# Ruling out fractional charges with products of consecutive integers: 4 electrons in 6 orbitals of Be₂ at 1.80 Å

Be₂, with its nuclei 1.80 Å apart along z. We keep 4 electrons in 6 atom-centred combinations of ROHF/cc-pVTZ orbitals of the triplet, and freeze the other 4. They are 1 = sp(Be1→Be2), 2 = sp(Be2→Be1), 3 = sp(Be1), 4 = sp(Be2), 5 = px(Be1), 6 = py(Be1). Only h_pp and the Coulomb integrals (pp|qq) are kept, with the mean field of the other repulsion integrals included in h.

H = Σ h_pq E_pq + ½ Σ (pq|rs) (E_pq E_rs − δ_qr E_ps), where E_pq = a†_p↑ a_q↑ + a†_p↓ a_q↓. It is defined by these rounded integrals, in millihartree, with h_pq = h_qp and (pq|rs) = (qp|rs) = (rs|pq). Any others are zero.
h11 = −1072, h22 = −1072, h33 = −991, h44 = −991, h55 = −1035, h66 = −1035
(11|11) = 478, (11|22) = 352, (11|33) = 315, (11|44) = 237, (11|55) = 378, (11|66) = 378, (22|22) = 478, (22|33) = 237, (22|44) = 315, (22|55) = 271, (22|66) = 271, (33|33) = 401, (33|44) = 157, (33|55) = 335, (33|66) = 335, (44|44) = 401, (44|55) = 184, (44|66) = 184, (55|55) = 380, (55|66) = 339, (66|66) = 380

Proved bounds with decimals are rounded down, and the gaps between bounds come from the printed numbers. Means, estimates and other approximate numbers below are rounded one at a time, so a list of them can miss its exact total in the last digit, and one that shows as zero may just be small. The bounds and gains that are used to compare choices come from unrounded coefficients, so a proof with rounded ones can differ from them. Choices that are combined are tuned again together, so their gains do not simply add.

With no hopping, H depends only on the occupations n_p, which are 0, 1 or 2 and add up to 4:
H = Σ h_pp n_p + ½ Σ (pp|pp) n_p (n_p − 1) + Σ_{p<q} (pp|qq) n_p n_q.
Its lowest value E belongs to the best way of assigning whole electrons to the atoms' orbitals. Finding that is hard in general, and a lower bound that is to stay tight as a real molecule's bonds are pulled apart has to solve a problem of this type. The aim is to prove which assignment is best without listing them all.

## Letting the occupations be any real numbers

Eliminate n6 with the total, and complete the square in each of the others. The weights are all positive, and the constant that is left gives E ≥ −2645.8. All the squares vanish when every orbital has the same potential, as in electronegativity equalization, which happens at
n ≈ (−0.65, 0.57, 0.54, 1.44, 1.05, 1.05).

## A good assignment

Rounding these so as to keep their total gives the occupations 010111, with the energy −2569. Now try moving one electron at a time.
From 010111, the best moves change the energy by −7 for 2 → 4, −21 for 5 → 3, 41 for 5 → 6 and −21 for 6 → 3. Take 5 → 3.
From 011101, the best moves change the energy by 0 for 2 → 4, 21 for 3 → 5, 49 for 6 → 3 and 0 for 6 → 5. None of them lowers it, so E ≤ −2590.

## Using that they are integers

Any sum q of occupations, with signs, is an integer, so (q − k)(q − k − 1) ≥ 0 for every integer k. Products of any two of the n_p and 2 − n_p are nonnegative too. We may subtract positive multiples of these from H, so long as its quadratic part stays positive, and complete the squares again. A product can help only if it is negative where the bound is now reached. And if the proof is to be exact, the product must be zero for the best assignment.

So in each round we use the unrounded occupations to evaluate (q − k)(q − k − 1) for every short sum q, with the k that makes it lowest, and every product of two of the n_p and 2 − n_p. Each table below has up to ten of the negative ones, picked to favour those that are short, strongly negative, and zero for our assignment. Rounding their tuned multiples can make the quadratic part negative, so we try five choices of safety margin and number of decimals, and keep the first whose bound rounds up to the highest integer.

## Round 1

With sums of up to four occupations, there are 302 products to choose from.

| product | its value there | gain, if it alone is added (computed) |
| --- | --- | --- |
| (n4 − 1)(n4 − 2) | −0.25 | 22 |
| n1 (2 − n1) | −1.72 | 11 |
| n1 (2 − n3) | −0.95 | 11 |
| n1 (n1 + 1) | −0.23 | 3 |
| n2 (n2 − 1) | −0.25 | 14 |
| n3 (n3 − 1) | −0.25 | 8 |
| (n1 + n6)(n1 + n6 − 1) | −0.24 | 4 |
| (n3 + n5 − 1)(n3 + n5 − 2) | −0.24 | 5 |
| (n3 + n6 − 1)(n3 + n6 − 2) | −0.24 | 5 |
| (n4 + n6 − 2)(n4 + n6 − 3) | −0.25 | 5 |

Each of these is zero for 011101.

Tuning all the multiples together, and leaving out those that add little, subtract
86.7(n4 − 1)(n4 − 2) + 15.2 n1 (2 − n1) + 33.4 n2 (n2 − 1) + 15.1 n3 (n3 − 1) + 20.5(n3 + n5 − 1)(n3 + n5 − 2) + 20.4(n3 + n6 − 1)(n3 + n6 − 2)
Completing the squares exactly then gives E ≥ −2593.1.

## Round 2

With the best multiples the quadratic part becomes flat in some directions, so the bound is now reached on a whole line or plane, and what matters is a product's mean over a distribution there. The distribution that the products so far can't rule out has means and variances of about
(0.01, 0.46, 1.00, 1.40, 0.72, 0.41) and (0.02, 0.25, 0.00, 0.24, 0.20, 0.24).

| product | its mean there | gain, if it alone is added (computed) |
| --- | --- | --- |
| (n1 + n2)(n1 + n2 − 1) | −0.13 | 1 |
| (n1 − n4 + 2)(n1 − n4 + 1) | −0.12 | 1 |
| (n2 + n4 − 1)(n2 + n4 − 2) | −0.12 | 2 |
| (n5 + n6 − 1)(n5 + n6 − 2) | −0.10 | 0 |
| (n1 + n2 + n3 − 1)(n1 + n2 + n3 − 2) | −0.12 | 0 |
| (n1 + n2 − n3 + 1)(n1 + n2 − n3) | −0.14 | 0 |
| (n1 + n5 + n6 − 1)(n1 + n5 + n6 − 2) | −0.12 | 2 |
| (n2 + n3 + n4 − 2)(n2 + n3 + n4 − 3) | −0.12 | 2 |
| (n1 − n4 − n5 − n6 + 3)(n1 − n4 − n5 − n6 + 2) | −0.20 | 0 |
| (n2 + n4 − n5 − n6)(n2 + n4 − n5 − n6 − 1) | −0.18 | 1 |

Each of these is zero for 011101.

Tuning all the multiples together, and leaving out those that add little, subtract in all
79.7(n4 − 1)(n4 − 2) + 15.6 n1 (2 − n1) + 31.2 n2 (n2 − 1) + 17.4 n3 (n3 − 1) + 21.1(n3 + n5 − 1)(n3 + n5 − 2) + 19.8(n3 + n6 − 1)(n3 + n6 − 2) + 9.1(n1 − n4 + 2)(n1 − n4 + 1) + 24.3(n2 + n4 − 1)(n2 + n4 − 2) + 4.2(n1 + n2 − n3 + 1)(n1 + n2 − n3)
Completing the squares exactly then gives E ≥ −2590.2.

## Result

Every assignment has an integer energy, so the bound can be rounded up. That proves that E = −2590 exactly for this Hamiltonian, and that no assignment is better than 011101. Letting the occupations be any real numbers made the first bound too low by about 56 millihartree.

# The same method for 12 electrons in 10 orbitals of hydrazine with its N2–H6 bond stretched to 1.15 Å

Hydrazine (H₄N₂, SMILES NN, with its heavy atoms numbered from the left), with its N2–H6 bond stretched from 1.02 to 1.15 Å. Bond lengths in Å: N1–N2 1.43; N1–H4, N2–H5 1.02. We keep 12 electrons in 10 atom-centred combinations of RHF/6-31G* orbitals, and freeze the other 6. They are 1 = sp(N2→H5), 2 = s(H5), 3 = sp(N1→N2), 4 = sp(N2→N1), 5 = sp(N1→H4), 6 = s(H4), 7 = sp(N2), 8 = sp(N1), 9 = sp(N2→H6), 10 = s(H6). Only h_pp and the Coulomb integrals (pp|qq) are kept, with the mean field of the other repulsion integrals included in h.

H = Σ h_pq E_pq + ½ Σ (pq|rs) (E_pq E_rs − δ_qr E_ps), where E_pq = a†_p↑ a_q↑ + a†_p↓ a_q↓. It is defined by these rounded integrals, in units of 5 millihartree, with h_pq = h_qp and (pq|rs) = (qp|rs) = (rs|pq). Any others are zero.
h1,1 = −1216, h2,2 = −788, h3,3 = −1153, h4,4 = −1256, h5,5 = −1090, h6,6 = −739, h7,7 = −1115, h8,8 = −1007, h9,9 = −1198, h10,10 = −755
(1,1|1,1) = 191, (1,1|2,2) = 106, (1,1|3,3) = 79, (1,1|4,4) = 149, (1,1|5,5) = 62, (1,1|6,6) = 46, (1,1|7,7) = 130, (1,1|8,8) = 63, (1,1|9,9) = 147, (1,1|10,10) = 75, (2,2|2,2) = 160, (2,2|3,3) = 55, (2,2|4,4) = 80, (2,2|5,5) = 46, (2,2|6,6) = 35, (2,2|7,7) = 75, (2,2|8,8) = 50, (2,2|9,9) = 80, (2,2|10,10) = 54, (3,3|3,3) = 180, (3,3|4,4) = 106, (3,3|5,5) = 149, (3,3|6,6) = 80, (3,3|7,7) = 75, (3,3|8,8) = 131, (3,3|9,9) = 79, (3,3|10,10) = 52, (4,4|4,4) = 181, (4,4|5,5) = 80, (4,4|6,6) = 56, (4,4|7,7) = 130, (4,4|8,8) = 76, (4,4|9,9) = 147, (4,4|10,10) = 75, (5,5|5,5) = 190, (5,5|6,6) = 106, (5,5|7,7) = 63, (5,5|8,8) = 132, (5,5|9,9) = 63, (5,5|10,10) = 46, (6,6|6,6) = 160, (6,6|7,7) = 50, (6,6|8,8) = 76, (6,6|9,9) = 48, (6,6|10,10) = 39, (7,7|7,7) = 148, (7,7|8,8) = 60, (7,7|9,9) = 129, (7,7|10,10) = 71, (8,8|8,8) = 147, (8,8|9,9) = 61, (8,8|10,10) = 43, (9,9|9,9) = 182, (9,9|10,10) = 97, (10,10|10,10) = 154

With no hopping, H depends only on the occupations n_p, which are 0, 1 or 2 and add up to 12:
H = Σ h_pp n_p + ½ Σ (pp|pp) n_p (n_p − 1) + Σ_{p<q} (pp|qq) n_p n_q.
Its lowest value E belongs to the best way of assigning whole electrons to the atoms' orbitals.

## Letting the occupations be any real numbers

Eliminate n10 with the total, and complete the square in each of the others. The weights are all positive, and the constant that is left gives E ≥ −6988.58. All the squares vanish when every orbital has the same potential, as in electronegativity equalization, which happens at
n ≈ (1.47, 0.62, 1.07, 0.87, 1.44, 0.63, 1.97, 1.85, 1.31, 0.79).

## A good assignment

Rounding these so as to keep their total gives the occupations 1111112211, with the energy −6957. Now try moving one electron at a time.
From 1111112211, the best moves change the energy by 1 for 2 → 1, 13 for 6 → 5, 16 for 8 → 3 and 17 for 10 → 9. None of them lowers it, so E ≤ −6957.

## Round 1

With sums of up to four occupations, there are 2450 products to choose from.

| product | its value there | gain, if it alone is added (computed) |
| --- | --- | --- |
| (n1 − 1)(n1 − 2) | −0.25 | 5.0 |
| (n5 − 1)(n5 − 2) | −0.25 | 4.6 |
| (n8 − 1)(n8 − 2) | −0.13 | 0.5 |
| (n9 − 1)(n9 − 2) | −0.21 | 1.9 |
| n10 (n10 − 1) | −0.17 | 2.5 |
| n2 (n2 − 1) | −0.24 | 7.7 |
| n6 (n6 − 1) | −0.23 | 7.3 |
| (n2 + n4 − 1)(n2 + n4 − 2) | −0.25 | 3.0 |
| (n3 + n5 − 2)(n3 + n5 − 3) | −0.25 | 4.8 |
| (n4 + n6 − 1)(n4 + n6 − 2) | −0.25 | 3.5 |

Each of these is zero for 1111112211.

Tuning all the multiples together, and leaving out those that add little, subtract
10(n1 − 1)(n1 − 2) + 6(n9 − 1)(n9 − 2) + 26 n10 (n10 − 1) + 41 n2 (n2 − 1) + 38 n6 (n6 − 1) + 13(n3 + n5 − 2)(n3 + n5 − 3)
Completing the squares exactly then gives E ≥ −6961.81.

## Round 2

With the best multiples the quadratic part becomes flat in some directions, so the bound is now reached on a whole line or plane, and what matters is a product's mean over a distribution there. The distribution that the products so far can't rule out has means and variances of about
(1.44, 0.64, 0.92, 1.04, 1.13, 0.96, 1.88, 1.97, 1.05, 0.97) and (0.25, 0.23, 0.00, 0.01, 0.03, 0.04, 0.00, 0.02, 0.05, 0.03).

| product | its mean there | gain, if it alone is added (computed) |
| --- | --- | --- |
| (n5 − 1)(n5 − 2) | −0.08 | 0.3 |
| (n7 − 1)(n7 − 2) | −0.10 | 0.3 |
| n3 (n3 − 1) | −0.08 | 0.1 |
| (n1 + n9 − 2)(n1 + n9 − 3) | −0.18 | 0.7 |
| (n2 + n6 − 1)(n2 + n6 − 2) | −0.16 | 0.3 |
| (n2 − n9 + 1)(n2 − n9) | −0.18 | 0.7 |
| (n3 + n7 − 2)(n3 + n7 − 3) | −0.16 | 0.3 |
| (n1 + n5 + n9 − 3)(n1 + n5 + n9 − 4) | −0.22 | 0.7 |
| (n2 + n6 + n10 − 2)(n2 + n6 + n10 − 3) | −0.23 | 1.4 |
| (n2 + n6 + n8 − 3)(n2 + n6 + n8 − 4) | −0.23 | 0.4 |

Each of these is zero for 1111112211.

Tuning all the multiples together, and leaving out those that add little, subtract in all
10(n1 − 1)(n1 − 2) + 6(n9 − 1)(n9 − 2) + 24 n10 (n10 − 1) + 38 n2 (n2 − 1) + 36 n6 (n6 − 1) + 12(n3 + n5 − 2)(n3 + n5 − 3) + 5(n5 − 1)(n5 − 2) + 4(n7 − 1)(n7 − 2) + 4(n2 − n9 + 1)(n2 − n9) + 7(n2 + n6 + n10 − 2)(n2 + n6 + n10 − 3)
Completing the squares exactly then gives E ≥ −6959.51.

## Round 3

With the best multiples the quadratic part becomes flat in some directions, so the bound is now reached on a whole line or plane, and what matters is a product's mean over a distribution there. The distribution that the products so far can't rule out has means and variances of about
(1.40, 0.64, 1.02, 1.00, 1.01, 0.99, 2.00, 1.95, 1.00, 1.00) and (0.24, 0.23, 0.00, 0.05, 0.01, 0.01, 0.00, 0.00, 0.00, 0.00).

| product | its mean there | gain, if it alone is added (computed) |
| --- | --- | --- |
| (n1 + n4 − 2)(n1 + n4 − 3) | −0.16 | 0.9 |
| (n2 − n4 + 1)(n2 − n4) | −0.16 | 0.9 |
| (n1 + n4 + n6 − 3)(n1 + n4 + n6 − 4) | −0.20 | 0.2 |
| (n1 + n4 − n10 − 1)(n1 + n4 − n10 − 2) | −0.20 | 0.8 |
| (n1 + n4 − n3 − 1)(n1 + n4 − n3 − 2) | −0.19 | 0.5 |
| (n1 + n4 − n5 − 1)(n1 + n4 − n5 − 2) | −0.20 | 0.2 |
| (n1 + n4 − n8)(n1 + n4 − n8 − 1) | −0.19 | 0.7 |
| (n2 + n10 − n4)(n2 + n10 − n4 − 1) | −0.19 | 0.8 |
| (n2 + n5 − n4)(n2 + n5 − n4 − 1) | −0.20 | 0.2 |
| (n2 + n8 − n4 − 1)(n2 + n8 − n4 − 2) | −0.19 | 0.7 |

Each of these is zero for 1111112211.

Tuning all the multiples together, and leaving out those that add little, subtract in all
10.9(n1 − 1)(n1 − 2) + 5.6(n9 − 1)(n9 − 2) + 26 n10 (n10 − 1) + 30.8 n2 (n2 − 1) + 37.7 n6 (n6 − 1) + 10.7(n3 + n5 − 2)(n3 + n5 − 3) + 4.7(n5 − 1)(n5 − 2) + 3.5(n7 − 1)(n7 − 2) + 6.8(n2 − n9 + 1)(n2 − n9) + 6.8(n2 + n6 + n10 − 2)(n2 + n6 + n10 − 3) + 5.2(n1 + n4 − n10 − 1)(n1 + n4 − n10 − 2) + 4.4(n2 + n8 − n4 − 1)(n2 + n8 − n4 − 2)
Completing the squares exactly then gives E ≥ −6957.81.

## Result

Every assignment has an integer energy, so the bound can be rounded up. That proves that E = −6957 exactly for this Hamiltonian, and that no assignment is better than 1111112211. Letting the occupations be any real numbers made the first bound too low by about 158 millihartree.

# The same method for 12 electrons in 10 orbitals of hydrazine with its N2–H6 bond stretched to 1.60 Å

Hydrazine (H₄N₂, SMILES NN, with its heavy atoms numbered from the left), with its N2–H6 bond stretched from 1.02 to 1.60 Å. Bond lengths in Å: N1–N2 1.43; N1–H4, N2–H5 1.02. We keep 12 electrons in 10 atom-centred combinations of RHF/6-31G* orbitals, and freeze the other 6. They are 1 = sp(N2→H5), 2 = s(H5), 3 = sp(N1→N2), 4 = sp(N2→N1), 5 = sp(N1→H4), 6 = s(H4), 7 = sp(N2), 8 = sp(N1), 9 = sp(N2→H6), 10 = s(H6). Only h_pp and the Coulomb integrals (pp|qq) are kept, with the mean field of the other repulsion integrals included in h.

H = Σ h_pq E_pq + ½ Σ (pq|rs) (E_pq E_rs − δ_qr E_ps), where E_pq = a†_p↑ a_q↑ + a†_p↓ a_q↓. It is defined by these rounded integrals, in units of 5 millihartree, with h_pq = h_qp and (pq|rs) = (qp|rs) = (rs|pq). Any others are zero.
h1,1 = −1197, h2,2 = −780, h3,3 = −1143, h4,4 = −1236, h5,5 = −1083, h6,6 = −735, h7,7 = −1109, h8,8 = −1005, h9,9 = −1139, h10,10 = −656
(1,1|1,1) = 194, (1,1|2,2) = 107, (1,1|3,3) = 79, (1,1|4,4) = 148, (1,1|5,5) = 62, (1,1|6,6) = 46, (1,1|7,7) = 128, (1,1|8,8) = 63, (1,1|9,9) = 143, (1,1|10,10) = 61, (2,2|2,2) = 160, (2,2|3,3) = 55, (2,2|4,4) = 80, (2,2|5,5) = 46, (2,2|6,6) = 35, (2,2|7,7) = 74, (2,2|8,8) = 50, (2,2|9,9) = 79, (2,2|10,10) = 46, (3,3|3,3) = 180, (3,3|4,4) = 106, (3,3|5,5) = 149, (3,3|6,6) = 80, (3,3|7,7) = 74, (3,3|8,8) = 131, (3,3|9,9) = 79, (3,3|10,10) = 45, (4,4|4,4) = 183, (4,4|5,5) = 80, (4,4|6,6) = 56, (4,4|7,7) = 131, (4,4|8,8) = 76, (4,4|9,9) = 141, (4,4|10,10) = 60, (5,5|5,5) = 190, (5,5|6,6) = 106, (5,5|7,7) = 62, (5,5|8,8) = 132, (5,5|9,9) = 63, (5,5|10,10) = 40, (6,6|6,6) = 160, (6,6|7,7) = 50, (6,6|8,8) = 76, (6,6|9,9) = 48, (6,6|10,10) = 36, (7,7|7,7) = 154, (7,7|8,8) = 59, (7,7|9,9) = 127, (7,7|10,10) = 59, (8,8|8,8) = 148, (8,8|9,9) = 61, (8,8|10,10) = 38, (9,9|9,9) = 156, (9,9|10,10) = 73, (10,10|10,10) = 137

With no hopping, H depends only on the occupations n_p, which are 0, 1 or 2 and add up to 12:
H = Σ h_pp n_p + ½ Σ (pp|pp) n_p (n_p − 1) + Σ_{p<q} (pp|qq) n_p n_q.
Its lowest value E belongs to the best way of assigning whole electrons to the atoms' orbitals.

## Letting the occupations be any real numbers

Eliminate n10 with the total, and complete the square in each of the others. The weights are all positive, and the constant that is left gives E ≥ −6874.86. All the squares vanish when every orbital has the same potential, as in electronegativity equalization, which happens at
n ≈ (1.51, 0.56, 0.98, 0.91, 1.46, 0.55, 2.08, 1.89, 1.00, 1.04).

## A good assignment

Rounding these so as to keep their total gives the occupations 1111112211, with the energy −6846. Now try moving one electron at a time.
From 1111112211, the best moves change the energy by 2 for 2 → 1, 11 for 6 → 5, 21 for 8 → 3 and 19 for 9 → 1. None of them lowers it, so E ≤ −6846.

## Round 1

With sums of up to four occupations, there are 2450 products to choose from.

| product | its value there | gain, if it alone is added (computed) |
| --- | --- | --- |
| (n1 − 1)(n1 − 2) | −0.25 | 5.6 |
| (n5 − 1)(n5 − 2) | −0.25 | 5.0 |
| n2 (n2 − 1) | −0.25 | 10.1 |
| n6 (n6 − 1) | −0.25 | 10.4 |
| (n1 + n3 − 2)(n1 + n3 − 3) | −0.25 | 2.5 |
| (n1 + n9 − 2)(n1 + n9 − 3) | −0.25 | 3.2 |
| (n2 + n4 − 1)(n2 + n4 − 2) | −0.25 | 3.0 |
| (n4 + n6 − 1)(n4 + n6 − 2) | −0.25 | 3.2 |
| (n5 + n10 − 2)(n5 + n10 − 3) | −0.25 | 4.0 |
| (n5 + n9 − 2)(n5 + n9 − 3) | −0.25 | 1.9 |

Each of these is zero for 1111112211.

Tuning all the multiples together, and leaving out those that add little, subtract
10(n1 − 1)(n1 − 2) + 11(n5 − 1)(n5 − 2) + 39 n2 (n2 − 1) + 40 n6 (n6 − 1) + 5(n1 + n9 − 2)(n1 + n9 − 3)
Completing the squares exactly then gives E ≥ −6849.95.

## Round 2

With the best multiples the quadratic part becomes flat in some directions, so the bound is now reached on a whole line or plane, and what matters is a product's mean over a distribution there. The distribution that the products so far can't rule out has means and variances of about
(1.35, 0.71, 1.09, 0.95, 1.16, 0.83, 2.05, 1.88, 1.02, 0.95) and (0.23, 0.20, 0.03, 0.05, 0.13, 0.14, 0.01, 0.01, 0.00, 0.00).

| product | its mean there | gain, if it alone is added (computed) |
| --- | --- | --- |
| (n8 − 1)(n8 − 2) | −0.10 | 0.3 |
| (n1 + n5 − 2)(n1 + n5 − 3) | −0.24 | 0.7 |
| (n1 − n6)(n1 − n6 − 1) | −0.24 | 0.9 |
| (n2 + n6 − 1)(n2 + n6 − 2) | −0.24 | 1.1 |
| (n2 − n5 + 1)(n2 − n5) | −0.24 | 0.8 |
| (n1 + n4 + n5 − 3)(n1 + n4 + n5 − 4) | −0.24 | 0.8 |
| (n1 + n5 + n7 − 4)(n1 + n5 + n7 − 5) | −0.25 | 0.6 |
| (n2 + n6 + n10 − 2)(n2 + n6 + n10 − 3) | −0.24 | 1.6 |
| (n2 + n6 + n8 − 3)(n2 + n6 + n8 − 4) | −0.24 | 0.9 |
| (n2 + n6 + n9 − 2)(n2 + n6 + n9 − 3) | −0.24 | 0.8 |

Each of these is zero for 1111112211.

Tuning all the multiples together, and leaving out those that add little, subtract in all
8(n1 − 1)(n1 − 2) + 11(n5 − 1)(n5 − 2) + 41 n2 (n2 − 1) + 40 n6 (n6 − 1) + 4(n1 + n9 − 2)(n1 + n9 − 3) + (n1 + n4 + n5 − 3)(n1 + n4 + n5 − 4) + 6(n2 + n6 + n10 − 2)(n2 + n6 + n10 − 3)
Completing the squares exactly then gives E ≥ −6848.48.

## Round 3

With the best multiples the quadratic part becomes flat in some directions, so the bound is now reached on a whole line or plane, and what matters is a product's mean over a distribution there. The distribution that the products so far can't rule out has means and variances of about
(1.36, 0.70, 1.15, 0.92, 1.02, 0.99, 2.03, 1.87, 1.03, 0.93) and (0.23, 0.21, 0.00, 0.02, 0.02, 0.01, 0.00, 0.01, 0.00, 0.00).

| product | its mean there | gain, if it alone is added (computed) |
| --- | --- | --- |
| (n3 − 1)(n3 − 2) | −0.12 | 0.1 |
| (n8 − 1)(n8 − 2) | −0.11 | 0.2 |
| (n3 + n7 − 3)(n3 + n7 − 4) | −0.14 | 0.2 |
| (n3 + n9 − 2)(n3 + n9 − 3) | −0.14 | 0.1 |
| (n3 − n10)(n3 − n10 − 1) | −0.16 | 0.1 |
| (n3 − n4)(n3 − n4 − 1) | −0.16 | 0.1 |
| (n3 − n8 + 1)(n3 − n8) | −0.19 | 0.2 |
| (n4 + n8 − 2)(n4 + n8 − 3) | −0.16 | 0.3 |
| (n8 + n10 − 2)(n8 + n10 − 3) | −0.14 | 0.1 |
| (n4 + n8 + n10 − 3)(n4 + n8 + n10 − 4) | −0.20 | 0.4 |

Each of these is zero for 1111112211.

Tuning all the multiples together, and leaving out those that add little, subtract in all
9.6(n1 − 1)(n1 − 2) + 10.5(n5 − 1)(n5 − 2) + 40.1 n2 (n2 − 1) + 41.3 n6 (n6 − 1) + 3.7(n1 + n9 − 2)(n1 + n9 − 3) + 7.2(n2 + n6 + n10 − 2)(n2 + n6 + n10 − 3) + 3.3(n4 + n8 + n10 − 3)(n4 + n8 + n10 − 4)
Completing the squares exactly then gives E ≥ −6847.79.

## Round 4

With the best multiples the quadratic part becomes flat in some directions, so the bound is now reached on a whole line or plane, and what matters is a product's mean over a distribution there. The distribution that the products so far can't rule out has means and variances of about
(1.13, 0.88, 1.03, 1.12, 1.11, 0.87, 2.01, 1.91, 0.98, 0.96) and (0.11, 0.10, 0.02, 0.02, 0.10, 0.12, 0.00, 0.01, 0.00, 0.00).

| product | its mean there | gain, if it alone is added (computed) |
| --- | --- | --- |
| (n4 − 1)(n4 − 2) | −0.09 | 0.0 |
| (n8 − 1)(n8 − 2) | −0.08 | 0.0 |
| (n1 + n4 − 2)(n1 + n4 − 3) | −0.14 | 0.6 |
| (n2 − n4 + 1)(n2 − n4) | −0.14 | 0.5 |
| (n4 − n8 + 1)(n4 − n8) | −0.13 | 0.0 |
| (n1 + n4 − n10 − 1)(n1 + n4 − n10 − 2) | −0.17 | 0.8 |
| (n1 + n4 − n8)(n1 + n4 − n8 − 1) | −0.20 | 1.0 |
| (n2 + n10 − n4)(n2 + n10 − n4 − 1) | −0.17 | 0.8 |
| (n2 + n8 − n4 − 1)(n2 + n8 − n4 − 2) | −0.20 | 1.0 |
| (n2 + n8 + n10 − n4 − 2)(n2 + n8 + n10 − n4 − 3) | −0.22 | 1.0 |

Each of these is zero for 1111112211.

Tuning all the multiples together, and leaving out those that add little, subtract in all
8.6(n1 − 1)(n1 − 2) + 9.2(n5 − 1)(n5 − 2) + 33.6 n2 (n2 − 1) + 42.4 n6 (n6 − 1) + 7.2(n1 + n9 − 2)(n1 + n9 − 3) + 7.3(n2 + n6 + n10 − 2)(n2 + n6 + n10 − 3) + 2.7(n4 + n8 + n10 − 3)(n4 + n8 + n10 − 4) + 3.8(n1 + n4 − n10 − 1)(n1 + n4 − n10 − 2) + 5.5(n2 + n8 − n4 − 1)(n2 + n8 − n4 − 2)
Completing the squares exactly then gives E ≥ −6846.74.

## Result

Every assignment has an integer energy, so the bound can be rounded up. That proves that E = −6846 exactly for this Hamiltonian, and that no assignment is better than 1111112211. Letting the occupations be any real numbers made the first bound too low by about 144 millihartree.